Local energies for the Bose–Hubbard model on a hexagon

The bonds ⟨ij⟩ are 1–2, 1–6, 2–3, 3–4, 4–5, 5–6. N bosons have H = −Σ t(bᵢ†bⱼ + bⱼ†bᵢ) + Σ U nᵢ(nᵢ − 1)/2. Enclose the lowest eigenvalue E₀ for
  (a) N = 3; t = 1; U = 2
  (b) N = 3; t = 2; U = −1

Bounds are rounded outwards (lower ones down, upper ones up). Percentages come from the rounded numbers as printed.

(a) Use the symmetric wavefunction ψ of the N positions, labelled by the sites' occupations. A hop from a site with n bosons then carries a factor n. No off-diagonal element is positive, so by Perron–Frobenius some ground state is nonnegative and has every symmetry. Up to the site permutations (1 2 3 4 5 6) and (1 3)(4 6), the amplitudes (with their weights) are ψ₁ on 300000 (6), ψ₂ on 210000 (36), ψ₃ on 201000 (36), ψ₄ on 200100 (18), ψ₅ on 111000 (36), ψ₆ on 110100 (72), ψ₇ on 101010 (12). The weight w counts the configurations that share an amplitude, times N!/Π nᵢ!. H is symmetric for the squared norm Σ wψ², and ⟨H⟩ = Σ wψ(Hψ)/Σ wψ². On the amplitudes, H acts as
  (Hψ)₁ = 6ψ₁ − 6ψ₂
  (Hψ)₂ = −ψ₁ − ψ₃ − 2ψ₅
  (Hψ)₃ = −ψ₂ + 2ψ₃ − ψ₄ − 2ψ₅ − 2ψ₆
  (Hψ)₄ = −2ψ₃ + 2ψ₄ − 4ψ₆
  (Hψ)₅ = −2ψ₂ − 2ψ₃ − 2ψ₆
  (Hψ)₆ = −ψ₃ − ψ₄ − ψ₅ − 2ψ₆ − ψ₇
  (Hψ)₇ = −6ψ₆
The row sums are 0, −4, −4, −4, −6, −6, −6, so E₀ ≥ −6 (Gershgorin).

For any positive ψ, the lowest level is a weighted average of the entry-by-entry ratios Hψ/ψ, as the overlap of ψ with that nonnegative ground state shows. So the least ratio is a lower bound (Barta), while ⟨H⟩ is an upper bound. ψ = (5, 8, 11, 12, 13, 16, 18) gives Hψ = (−18, −42, −56, −62, −70, −86, −96), with ratios of about −3.6, −5.25, −5.09, −5.17, −5.38, −5.375, −5.33. The least gives E₀ ≥ −70/13 ≥ −5.3847, and ⟨H⟩ = (−540 − 12096 − 22176 − 13392 − 32760 − 99072 − 20736)/(150 + 2304 + 4356 + 2592 + 6084 + 18432 + 3888) ≤ −5.3105.

ψ = (20, 37, 51, 56, 62, 77, 87) gives Hψ = (−102, −195, −269, −298, −330, −410, −462), with ratios of about −5.1, −5.27, −5.27, −5.32, −5.32, −5.32, −5.31. The least gives E₀ ≥ −410/77 ≥ −5.3247, and ⟨H⟩ = (−12240 − 259740 − 493884 − 300384 − 736560 − 2273040 − 482328)/(2400 + 49284 + 93636 + 56448 + 138384 + 426888 + 90828) ≤ −5.3133.

Hence −5.3247 ≤ E₀ ≤ −5.3133, a gap of 0.21% of the trial energy's depth below the best unsymmetrized configuration (at 0). Numerically (uncertified) E₀ ≈ −5.3135, so the lower bound has 98% of the slack.

(b) Now
  (Hψ)₁ = −3ψ₁ − 12ψ₂
  (Hψ)₂ = −2ψ₁ − 5ψ₂ − 2ψ₃ − 4ψ₅
  (Hψ)₃ = −2ψ₂ − ψ₃ − 2ψ₄ − 4ψ₅ − 4ψ₆
  (Hψ)₄ = −4ψ₃ − ψ₄ − 8ψ₆
  (Hψ)₅ = −4ψ₂ − 4ψ₃ − 4ψ₆
  (Hψ)₆ = −2ψ₃ − 2ψ₄ − 2ψ₅ − 4ψ₆ − 2ψ₇
  (Hψ)₇ = −12ψ₆
The row sums are −15, −13, −13, −13, −12, −12, −12, so E₀ ≥ −15.

ψ = (6, 5, 5, 5, 5, 5, 5) gives Hψ = (−78, −67, −65, −65, −60, −60, −60), with ratios −13, −13.4, −13, −13, −12, −12, −12. The least gives E₀ ≥ −67/5 = −13.4, and ⟨H⟩ = (−2808 − 12060 − 11700 − 5850 − 10800 − 21600 − 3600)/(216 + 900 + 900 + 450 + 900 + 1800 + 300) ≤ −12.5170.

ψ = (16, 13, 12, 11, 11, 10, 10) gives Hψ = (−204, −165, −144, −139, −140, −128, −120), with ratios of about −12.75, −12.69, −12, −12.64, −12.73, −12.8, −12. The least gives E₀ ≥ −64/5 = −12.8, and ⟨H⟩ = (−19584 − 77220 − 62208 − 27522 − 55440 − 92160 − 14400)/(1536 + 6084 + 5184 + 2178 + 4356 + 7200 + 1200) = −289/23 ≤ −12.5652.

ψ = (70, 56, 49, 47, 47, 43, 41) gives Hψ = (−882, −706, −615, −587, −592, −540, −516), with ratios of about −12.6, −12.61, −12.55, −12.49, −12.60, −12.56, −12.59. The least gives E₀ ≥ −353/28 ≥ −12.6072, and ⟨H⟩ = (−370440 − 1423296 − 1084860 − 496602 − 1001664 − 1671840 − 253872)/(29400 + 112896 + 86436 + 39762 + 79524 + 133128 + 20172) ≤ −12.5720.

Hence −12.6072 ≤ E₀ ≤ −12.5720, a gap of 0.37% of the trial energy's depth below the best unsymmetrized configuration (at −3). Numerically E₀ ≈ −12.5722, so the lower bound has over 99% of the slack.